Certified bond orders and spin densities of the anion of 6-vinylfulvene in the extended Hubbard model

The neutral parent is C₈H₈, with the SMILES C=CC=C1C=CC=C1. Its eight carbons, numbered in that order, have one π orbital each, and the eight bonds are 1–2–…–8 and 4–8. The Hamiltonian is H = −t Σ hᵢⱼ + U Σ nᵢ↑nᵢ↓ + V Σ (nᵢ − 1)(nⱼ − 1), where hᵢⱼ = Σσ (c†ᵢσ cⱼσ + h.c.) hops along a bond. Here t = 1, U = 3 and V = 1 on the bonds, so energies are in units of t.

Consider the lowest state of this finite lattice model with nine π electrons and total spin S = Sᶻ = 1/2, or the equal mixture if there are several. We bound its expectation values of 12 local operators X, such as h₁₂, Sᶻ₁, n₁↑n₁↓ and S₁·S₂. A bond's order is ⟨hᵢⱼ⟩/2.

Bounds are rounded outwards (lower ones down, upper ones up, after a tiny safety margin that can shift even round values). Ratios and percentages come from the printed numbers.

The Hückel levels are −2.165, −1.474, −0.769, −0.618, 0.163, 1.264, 1.618 and 1.982, so nine free electrons leave an open shell, with one in the orbital at 0.163. Atom by atom, the frontier orbital is (0.60, −0.10, −0.58, 0.19, 0.27, −0.24, −0.24, 0.27) at 0.163. A Lanczos vector of spin 1/2 over 3920 determinants shows that the lowest doublet has ⟨H⟩ ≤ −4.5510, against −4.0322 for the best determinant found, a correlation energy of 0.5188. So that doublet's ⟨X⟩ lies between the least and greatest values over all moments that obey its ceiling on ⟨H⟩, make ⟨A†B⟩ a positive semidefinite matrix, and have ⟨A†Z⟩ = 0 for Z = Σnᵢ − 9 and the total Sᶻ − 1/2 and S⁺. They are also invariant under the symmetry (5↔8, 6↔7). A and B run over 1, cᵢσ, nᵢ, nᵢ↑nᵢ↓, cᵢ↑cᵢ↓ and the spins Sᵢ and the families below, together with adjoints, spin-rotated images and i ↔ j.

level | added | moments | ⟨H⟩ ≥ | room under the ceiling | room/correlation energy | seconds for all X
1 | nᵢ↓cᵢ↑ on the 8 atoms | 350 | −6.0057 | 1.4547 | 280% | 2.4
2 | c†ᵢσ cⱼσ′ and cᵢσ cⱼσ′ on the 8 bonds | 860 | −5.0181 | 0.4671 | 90% | 19
3 | Sᶻᵢcⱼ↑ + S⁻ᵢcⱼ↓ on the 8 bonds; nᵢcⱼ↑ on the 8 bonds | 1641 | −4.7654 | 0.2144 | 41% | 69
4 | stationarity conditions, ⟨[H, A†B]⟩ = 0, true of any eigenstate, for A and B of the form cᵢ↑ or nᵢ↓cᵢ↑ | 1717 | −4.7532 | 0.2022 | 39% | 86

Each end of each interval on ⟨X⟩ has its own verified certificate.

X | free electrons | level 1 | level 2 | level 3 | level 4 | symmetry-averaged trial state
h₁₂ | 1.537 | [−0.60, 2.01] | [0.26, 1.93] | [0.624, 1.821] | [0.821, 1.655] | 1.369
h₂₃ | 1.197 | [−0.63, 2.01] | [0.25, 1.81] | [0.519, 1.660] | [0.688, 1.491] | 1.141
h₃₄ | 1.044 | [−0.70, 1.96] | [0.19, 1.64] | [0.406, 1.435] | [0.512, 1.287] | 0.936
h₄₅ | 1.086 | [−0.02, 1.42] | [0.58, 1.35] | [0.716, 1.271] | [0.787, 1.209] | 1.060
h₅₆ | 1.369 | [0.05, 1.94] | [0.67, 1.71] | [0.879, 1.587] | [0.967, 1.496] | 1.325
h₁₂ − h₃₄ | 0.493 | [−1.83, 2.31] | [−0.86, 1.37] | [−0.422, 1.109] | [−0.178, 0.891] | 0.433
Sᶻ₁ | 0.178 | [−0.26, 0.51] | [−0.19, 0.49] | [−0.116, 0.441] | [−0.025, 0.365] | 0.241
Sᶻ₂ | 0.005 | [−0.25, 0.48] | [−0.21, 0.31] | [−0.173, 0.208] | [−0.129, 0.126] | −0.067
n₁↑n₁↓ | 0.277 | [−0.01, 0.95] | [−0.01, 0.63] | [0.019, 0.469] | [0.087, 0.339] | 0.166
n₅↑n₅↓ | 0.355 | [0.00, 0.74] | [0.04, 0.53] | [0.119, 0.441] | [0.177, 0.365] | 0.290
S₁·S₂ | −0.220 | [−0.74, 0.74] | [−0.62, 0.13] | [−0.543, −0.023] | [−0.455, −0.090] | −0.329
S₃·S₄ | −0.098 | [−0.70, 0.70] | [−0.49, 0.18] | [−0.353, 0.063] | [−0.307, 0.045] | −0.115

No level proves that bond 1–2 has a higher order than 3–4, that the interaction lowers ⟨n₁↑n₁↓⟩, that the interaction lowers ⟨S₁·S₂⟩ or that the spin density on atom 2 is negative, as in the trial state. Subtracting level 4's intervals of h₁₂ and h₃₄ would give [−0.466, 1.143], 1.51 times as wide as bounding the difference itself. Stationarity narrows the intervals by 15% for S₃·S₄ up to 44% for n₁↑n₁↓.

A worse trial state raises the ceiling. At level 3 the interval for h₃₄ then grows like this:

ceiling raised by | room | interval | width/√room
0 | 0.2144 | [0.406, 1.435] | 2.2
0.2 | 0.4144 | [0.165, 1.592] | 2.2
0.6 | 0.8144 | [−0.229, 1.781] | 2.2
3 | 3.2144 | [−1.478, 2.001] | 1.9

From the first row to the third, the width goes as the room to the power 0.50, near the ½ expected if the least energy at fixed ⟨X⟩ is quadratic in ⟨X⟩.